Gap of a frustration-free condensate with 3 modes

N bosons with annihilators a, b, c have the Hamiltonian H/N, where H = 2B₁†B₁ + B₂†B₂ + B₃†B₃ and
B₁ = a² − ac
B₂ = ab − bc
B₃ = ab − c²
Bound the least nonzero level Δ as N → ∞.

All bounds are rounded outwards (lower ones down, upper ones up). The percentage width comes from the printed bounds.

H is a sum of positive terms hᵢⱼ, one for each pair of particles. On monomials in the creation operators it acts by differentiation, and is an integer matrix. Two particles: H = [[4,−2], [−4,2]] on a²,ac; H = [[2,−1,−2], [−1,1,0], [−1,0,2]] on ab,bc,c²; and H = 0 on any other pair. So a pair term has norm 6.

Upper bounds. A condensate φ on which every B vanishes has zero energy. Move one boson to an eigenvector of the weighted sum of ∇B∇Bᵀ/|φ|². That state is an eigenstate of H/N up to an error of order 1/√N, so each nonzero eigenvalue x is at least Δ. For example, by amplitudes a:b:c,
0:1:0 has [[2,0,−1], [0,0,0], [−1,0,1]], x(x² − 3x + 1) = 0, so Δ ≤ (3 − √5)/2 ≤ 0.3820.
1:1:1 has [[4,1,−5], [1,1,−2], [−5,−2,7]]/3, x(x² − 4x + 1) = 0, so Δ ≤ 2 − √3 ≤ 0.2680.

Lower bounds. H² sums products of pair terms that coincide (≥ 0), share one particle (T) or are disjoint (R ≥ 0). If T + tR ≥ κH for n particles and some fixed t, averaging over the n-subsets of N particles gives T + tR(n − 3)/(N − 3) ≥ κH(N − 2)/(n − 2). For large N the left side is at most H², so Δ ≥ κ/(n − 2). For n = 3, κ is the least generalized eigenvalue away from the zero mode. On the class of connected states on which H acts:
a³,a²b,a²c,ab²,abc,ac²,b²c,bc²,c³: H = [[12,0,−4,0,0,0,0,0,0], [0,8,0,0,−3,−2,0,0,0], [−12,0,8,0,0,−4,0,0,0], [0,0,0,4,0,0,−2,−2,0], [0,−6,0,0,5,0,0,−2,−6], [0,−2,−4,0,0,6,0,0,0], [0,0,0,−2,0,0,2,0,0], [0,0,0,−2,−1,0,0,4,0], [0,0,0,0,−1,0,0,0,6]], T = [[120,0,−56,0,0,16,0,0,0], [0,48,8,0,−24,−20,0,6,18], [−168,8,80,0,0,−32,0,0,0], [0,0,0,10,2,0,−6,−8,0], [0,−48,0,4,30,10,0,−12,−42], [48,−20,−32,0,5,26,0,0,0], [0,0,0,−6,0,0,4,2,0], [0,6,0,−8,−6,0,2,12,0], [0,6,0,0,−7,0,0,0,24]], 3κ⁸ − 76κ⁷ + 614κ⁶ − 1398κ⁵ − 3788κ⁴ + 19038κ³ − 12205κ² − 28596κ + 28412 = 0, κ = −2.776
That proves nothing.

Lower bounds on Δ as n grows. Knabe's version uses only the n-particle gap ε and the pair term's norm, and the other columns are κ/(n − 2):
n | largest matrix | gap ε of H ≥ | Knabe (ε − 6)/(n − 2) | t = 0 | t = 1 | t = 100 | seconds
3 | 9 | 0.4537 | none | fails (≈ −2.8) | fails (≈ −2.8) | fails (≈ −2.8) | 0.01
4 | 14 | 0.6339 | none | fails (≈ −1.5) | fails (≈ −1.2) | fails (≈ −0.13) | 0.01
5 | 20 | 0.7987 | none | fails (≈ −1.0) | fails (≈ −0.66) | 0.156 | 0.01
7 | 35 | 1.177 | none | fails (≈ −0.60) | fails (≈ −0.30) | 0.236 | 0.01
10 | 65 | 1.895 | none | fails (≈ −0.33) | fails (≈ −0.10) | 0.257 | 0.03
15 | 135 | 3.272 | none | fails (≈ −0.16) | 0.0297 | 0.2620 | 0.09
25 | 350 | 5.978 | none | fails (≈ −0.041) | 0.127 | 0.2647 | 0.8

So 0.2647 ≤ Δ ≤ 0.2680, a width of 1.2% of the upper bound. A worst state (uncertified) at n = 25, t = 100 has mean composition 33:35:32%, against 33:33:33% (100% in all before rounding) for the best condensate above.